Bounds without integrals for a linear rotor in an axial field

A linear rotor has H = L² + V with V = −6 cos θ + 10 cos²θ − 2 cos³θ, in units of its rotational constant. E₀ is its lowest energy. Enclose E₀ between the extremes of local energies.

Bounds are rounded outwards (lower ones down, upper ones up). Gaps and percentages come from the rounded numbers as printed.

The ground state has no node, so work among functions of θ alone. Here ∇²ψ = ψ″ + ψ′ cot θ, with weight sin θ. With c = cos θ ∈ [−1, 1], V = −2c³ + 10c² − 6c.

The positive function φ = exp(−∫W dθ) has the local energy U = Hφ/φ = V + div W − W², where div W = W′ + W cot θ. Barta's inequality gives E₀ ≥ inf U. If φ has finite energy, its energy is an average of U, so E₀ ≤ sup U too.

With W = (bc + a) sin θ, U = b²c⁴ + (2ab − 2)c³ + (a² − b² + 3b + 10)c² + (−2ab + 2a − 6)c − a² − b, and inf U is largest near a = 1.03 and b = −1.70. For W = (1 − 5c/3) sin θ,
  div W = −5c² + 2c + 5/3 and W² = −25c⁴/9 + 10c³/3 + 16c²/9 − 10c/3 + 1
  U = 25c⁴/9 − 16c³/3 + 29c²/9 − 2c/3 + 2/3
  U − 43/72 = 25c⁴/9 − 16c³/3 + 29c²/9 − 2c/3 + 5/72 = (25/9)(c² − 24c/25 + 1/10)² + (8/75)(c − 5/8)² ≥ 0
so E₀ ≥ 43/72 > 0.59.

With W = (kc² + bc + a) sin θ, U = k²c⁶ + 2bkc⁵ + (2ak + b² − k²)c⁴ + (2ab − 2bk + 4k − 2)c³ + (a² − 2ak − b² + 3b + 10)c² + (−2ab + 2a − 2k − 6)c − a² − b, and inf U is largest near a = 1.14, b = −1.97 and k = 0.292. For W = (9c²/32 − 31c/16 + 9/8) sin θ,
  div W = 9c³/8 − 93c²/16 + 27c/16 + 31/16 and W² = −81c⁶/1024 + 279c⁵/256 − 4411c⁴/1024 + 837c³/256 + 799c²/256 − 279c/64 + 81/64
  U = 81c⁶/1024 − 279c⁵/256 + 4411c⁴/1024 − 1061c³/256 + 273c²/256 + 3c/64 + 43/64
  U − 845/1296 = (c − 2/3)²[(529/1648)(c + 103/276)² + c²(1 − c)(927/1024 − 81c/1024) + 22857c²/13184] + 59c²/2304 ≥ 0
so E₀ ≥ 845/1296 > 0.65.

The same form can make sup U small instead. For W = (5c²/3 − 13c/3 + 7/3) sin θ,
  div W = 20c³/3 − 13c² + 4c/3 + 13/3 and W² = −25c⁶/9 + 130c⁵/9 − 214c⁴/9 + 52c³/9 + 190c²/9 − 182c/9 + 49/9
  U = 25c⁶/9 − 130c⁵/9 + 214c⁴/9 − 10c³/9 − 217c²/9 + 140c/9 − 10/9
  9/5 − U = (c − 2/5)²[(c + 1)[(1 − c)[(25/9)(c − 11/5)² + 26/9] + 8/15] + 14/225] + (1139/5625 − 32c/225) ≥ 0
so E₀ ≤ 9/5 = 1.8. Here φ is smooth and bounded.

So 0.65 ≤ E₀ ≤ 1.80, a gap of 67% of the zero-point energy (1.72). Numerically (uncertified) E₀ ≈ 0.755. On the same scale the lower bounds 0.59 and 0.65 miss it by 9.6% and 6.1%, and the upper by 61%.